Concavity in a coupling for hard-core bosons on a wheel with six spokes

The bonds ⟨ij⟩ are 1–2, 1–6, 1–7, 2–3, 2–7, 3–4, 3–7, 4–5, 4–7, 5–6, 5–7, 6–7. N bosons, at most one to a site, have H = Σ [V nᵢnⱼ − t(bᵢ†bⱼ + bⱼ†bᵢ)]. Bound the lowest eigenvalue E(V) over the whole range given, and at its midpoint the ground-state mean O of dH/dV, which is Σ nᵢnⱼ.
  (a) N = 4; t = 1; 5 ≤ V ≤ 11
  (b) N = 4; t = 1; 3 ≤ V ≤ 5
  (c) N = 4; t = 1; 1 ≤ V ≤ 3

Bounds are rounded outwards (lower ones down, upper ones up). Percentages come from the rounded numbers as printed.

(a) No off-diagonal element is positive, so by Perron–Frobenius some ground state is nonnegative and has every symmetry. Up to the site permutations (1 2 3 4 5 6) and (1 3)(4 6), the amplitudes (with their weights) are ψ₁ on 1111000 (6), ψ₂ on 1110100 (6), ψ₃ on 1110001 (6), ψ₄ on 1101100 (3), ψ₅ on 1101001 (12), ψ₆ on 1010101 (2). The weight w counts the configurations that share an amplitude. H is symmetric for the squared norm Σ wψ², and ⟨H⟩ = Σ wψ(Hψ)/Σ wψ². On the amplitudes, H acts as
  (Hψ)₁ = 3Vψ₁ − 2ψ₂ − 2ψ₃ − 2ψ₅
  (Hψ)₂ = −2ψ₁ + 2Vψ₂ − ψ₃ − 2ψ₄ − 2ψ₅ − ψ₆
  (Hψ)₃ = −2ψ₁ − ψ₂ + 5Vψ₃ − 2ψ₅
  (Hψ)₄ = −4ψ₂ + 2Vψ₄ − 4ψ₅
  (Hψ)₅ = −ψ₁ − ψ₂ − ψ₃ − ψ₄ + (−2 + 4V)ψ₅ − ψ₆
  (Hψ)₆ = −3ψ₂ − 6ψ₅ + 3Vψ₆

For any positive ψ, the lowest level is a weighted average of the entry-by-entry ratios Hψ/ψ, as the overlap of ψ with that nonnegative ground state shows. So the least ratio is a lower bound (Barta). Barta's bound at the two ends:
  at V = 5, ψ = (13, 42, 5, 51, 11, 21) gives Hψ = (79, 244, 35, 298, 66, 123) and E ≥ 122/21 ≥ 5.80
  at V = 11, ψ = (7, 42, 2, 54, 5, 11) gives Hψ = (133, 779, 44, 1000, 94, 207) and E ≥ 500/27 ≥ 18.51
A minimum of linear functions is concave, so in between E lies above the chord through these bounds: E ≥ −4.79 + 2.118V, with its left end kept and its slope rounded down.

The trial state (2, 12, 1, 15, 2, 4) gives
  E ≤ [−360 − 3096 − 120 − 2520 − 912 − 384 + (72 + 1728 + 30 + 1350 + 192 + 96)V]/(24 + 864 + 6 + 675 + 48 + 32) = (−7392 + 3468V)/1649,
so 12.154 ≤ E(8) ≤ 12.35. The midpoint's ground state is a trial state at both ends, so E(midpoint ± s) ≤ E(midpoint) ± sO. Thus (18.51 − 12.35)/3 ≤ O ≤ (12.35 − 5.8)/3, or 2.053 ≤ O ≤ 2.184. Numerically (uncertified) E(8) ≈ 12.322 and O ≈ 2.103, so the range is 6.2% of |O|.

(b) Now
  (Hψ)₁ = 3Vψ₁ − 2ψ₂ − 2ψ₃ − 2ψ₅
  (Hψ)₂ = −2ψ₁ + 2Vψ₂ − ψ₃ − 2ψ₄ − 2ψ₅ − ψ₆
  (Hψ)₃ = −2ψ₁ − ψ₂ + 5Vψ₃ − 2ψ₅
  (Hψ)₄ = −4ψ₂ + 2Vψ₄ − 4ψ₅
  (Hψ)₅ = −ψ₁ − ψ₂ − ψ₃ − ψ₄ + (−2 + 4V)ψ₅ − ψ₆
  (Hψ)₆ = −3ψ₂ − 6ψ₅ + 3Vψ₆

Barta's bound at the two ends:
  at V = 3, ψ = (21, 51, 10, 59, 20, 35) gives Hψ = (27, 61, 17, 70, 24, 42) and E ≥ 70/59 ≥ 1.18
  at V = 5, ψ = (13, 42, 5, 51, 11, 21) gives Hψ = (79, 244, 35, 298, 66, 123) and E ≥ 122/21 ≥ 5.80
The chord gives E ≥ −5.75 + 2.31V.

The trial state (4, 13, 2, 15, 4, 7) gives
  E ≤ [−912 − 4290 − 348 − 3060 − 2352 − 882 + (288 + 2028 + 120 + 1350 + 768 + 294)V]/(96 + 1014 + 24 + 675 + 192 + 98) = (−11844 + 4848V)/2099,
so 3.490 ≤ E(4) ≤ 3.6. The ends then give (5.8 − 3.6) ≤ O ≤ (3.6 − 1.18), or 2.200 ≤ O ≤ 2.420. Numerically E(4) ≈ 3.585 and O ≈ 2.317, so the range is 9.5% of |O|.

(c) Now
  (Hψ)₁ = 3Vψ₁ − 2ψ₂ − 2ψ₃ − 2ψ₅
  (Hψ)₂ = −2ψ₁ + 2Vψ₂ − ψ₃ − 2ψ₄ − 2ψ₅ − ψ₆
  (Hψ)₃ = −2ψ₁ − ψ₂ + 5Vψ₃ − 2ψ₅
  (Hψ)₄ = −4ψ₂ + 2Vψ₄ − 4ψ₅
  (Hψ)₅ = −ψ₁ − ψ₂ − ψ₃ − ψ₄ + (−2 + 4V)ψ₅ − ψ₆
  (Hψ)₆ = −3ψ₂ − 6ψ₅ + 3Vψ₆

Barta's bound at the two ends:
  at V = 1, ψ = (32, 54, 21, 59, 36, 54) gives Hψ = (−126, −221, −85, −242, −148, −216) and E ≥ −37/9 ≥ −4.12
  at V = 3, ψ = (21, 51, 10, 59, 20, 35) gives Hψ = (27, 61, 17, 70, 24, 42) and E ≥ 70/59 ≥ 1.18
The chord gives E ≥ −6.77 + 2.65V.

The trial state (6, 12, 3, 14, 6, 10) gives
  E ≤ [−1512 − 4680 − 648 − 3024 − 4104 − 1440 + (648 + 1728 + 270 + 1176 + 1728 + 600)V]/(216 + 864 + 54 + 588 + 432 + 200) = (−15408 + 6150V)/2354,
so −1.470 ≤ E(2) ≤ −1.32. The ends then give (1.18 + 1.32) ≤ O ≤ (−1.32 + 4.12), or 2.500 ≤ O ≤ 2.800. Numerically E(2) ≈ −1.324 and O ≈ 2.630, so the range is 11% of |O|.